The transverse-field Ising model on an 11-site fragment of the body-centred cubic lattice, at Γ = 4

With Pauli matrices on 11 sites, H = C − Γ Σ Xᵢ and C = Σ J ZᵢZⱼ over 20 bonds:
J = 1 on 1–2, 1–3, 1–4, 1–5, 2–6, 2–7, 2–8, 3–6, 3–8, 3–9, 4–7, 4–8, 5–8, 5–9, 6–10, 6–11, 7–10, 8–10, 8–11, 9–11
Bound the lowest energy E₀.

Bounds are rounded outwards (lower ones down, upper ones up), and the values g(b) are rounded down before they are summed. Errors come from the printed bounds.

C is least, −20, in 2 configurations, such as {1,6,7,8,9} down. So −20 − 11×4 = −64 ≤ E₀ ≤ −44, the energy with every X = 1. Give each site half of its bonds' energy, of size at most ½Σ|J|. Xᵢ anticommutes with that, so E₀ ≥ −6×√(4² + 1.5²) − 4×√(4² + 2²) − √(4² + 3²) ≥ −48.521.

No off-diagonal element is positive, so E₀ ≥ min Hψ/ψ over configurations, for any ψ > 0 (Barta). Take ψ = r^(C/2) with r = 0.8867. If flipping site i raises C by 2bᵢ, then Hψ/ψ = Σ g(bᵢ) with g(b) = −b/2 − 4×0.8867ᵇ, which is at least −4.945 at b = 6, −4.473 at 4, −4.289 at 3, −4.145 at 2, −4.047 at 1, −4 at 0, −4.012 at −1, −4.088 at −2, −4.238 at −3, −4.471 at −4, −5.23 at −6. The worst configuration at each value of C:
C | configurations | down spins of the worst | Hψ/ψ
−20 | 2 | {1,6,7,8,9} | g(6) + 4g(4) + 6g(3) ≥ −48.571
−14 | 12 | {1,6,7,8} | g(6) + 3g(4) + 3g(3) + g(2) + 2g(1) + g(−3) ≥ −47.708
−12 | 16 | {1,7,8,9} | g(6) + g(4) + 4g(3) + 2g(2) + 2g(1) + g(−4) ≥ −47.429
−10 | 16 | {1,3,6,7,8} | 2g(4) + 3g(3) + 2g(2) + 2g(1) + g(−1) + g(−2) ≥ −46.297
−8 | 60 | {1,6,7,9} | 2g(4) + 2g(3) + 2g(2) + 4g(1) + g(−6) ≥ −47.232
−6 | 136 | {1,7,8} | g(6) + g(4) + 2g(3) + g(2) + 2g(1) + g(0) + g(−1) + g(−3) + g(−4) ≥ −46.956
−4 | 206 | {7,8,9} | g(6) + 2g(3) + 4g(1) + 2g(0) + 2g(−4) ≥ −46.653
−2 | 348 | {1,6,7} | 2g(4) + g(3) + g(2) + 2g(1) + g(0) + 2g(−1) + g(−3) + g(−6) ≥ −46.966
0 | 456 | {1,7,9} | g(4) + 2g(3) + 2g(1) + 2g(0) + 2g(−1) + g(−4) + g(−6) ≥ −46.87
2 | 348 | {7,8} | g(6) + g(3) + 2g(1) + g(0) + 2g(−1) + g(−2) + g(−3) + 2g(−4) ≥ −46.62
4 | 206 | {1,6} | 2g(4) + 2g(0) + 4g(−1) + 2g(−3) + g(−6) ≥ −46.7
6 | 136 | {1,7} | g(4) + g(3) + g(1) + g(0) + 2g(−1) + g(−2) + 2g(−3) + g(−4) + g(−6) ≥ −47.098
8 | 60 | {7,9} | 2g(3) + 4g(−1) + 2g(−2) + 2g(−4) + g(−6) ≥ −46.974
10 | 16 | {1,4} | g(2) + g(1) + 2g(−1) + 2g(−2) + 3g(−3) + 2g(−4) ≥ −46.048
12 | 16 | {1} | g(4) + 2g(−1) + 2g(−2) + 4g(−3) + g(−4) + g(−6) ≥ −47.326
14 | 12 | {7} | g(3) + 2g(−1) + g(−2) + 3g(−3) + 3g(−4) + g(−6) ≥ −47.758
20 | 2 | {} | 6g(−3) + 4g(−4) + g(−6) ≥ −48.542
So Barta's bound is E₀ ≥ −48.571.

The eigenvector certifies −45.41817 ≤ E₀ ≤ −45.41816. It has mean X ≈ 0.96, and weight ≈ 0.018 on the 2 minima of C. Optimized Barta and Rayleigh bounds, with sizes counted after symmetry, and errors from that upper end relative to the 1.41816 that it gains below −44:
  log ψ ∝ C (1 parameter): −48.559 (221%) and −45.367 (3.6%)
  a weight per bond (6 parameters): −48.416 (211%) and −45.368 (3.5%)
  + ZᵢZⱼ at distance 2 (16 parameters, 0.2 s): −45.894 (34%) and −45.4154 (0.19%)
  + all ZᵢZⱼ (20 parameters, 0.1 s): −45.587 (12%) and −45.41765 (0.036%)
  + any function of each bᵢ (30 parameters, 0.1 s): −45.485 (4.7%) and −45.41802 (<0.01%)
Minimizing ⟨H⟩ subject only to ⟨O†O⟩ ≥ 0 needs no enumeration. It gives −45.478 (4.2%; 65 moments) with O spanned by 1 and single Paulis, −45.478 (4.2%; 146 moments) with bond ZZ too and −45.4200 (0.13%; 944 moments, 1 s) with all bond strings.

The two simple lower bounds at other fields, each retuned:
Γ | anticommutation ≥ | r | Barta ≥ | E₀ ≤
0.25 | −20.20 | 0.53 | −20.31 | −20.09
1 | −22.93 | 0.6982 | −23.11 | −21.59
3 | −38.79 | 0.8553 | −38.86 | −35.14
10 | −111.91 | 0.9515 | −111.93 | −110.50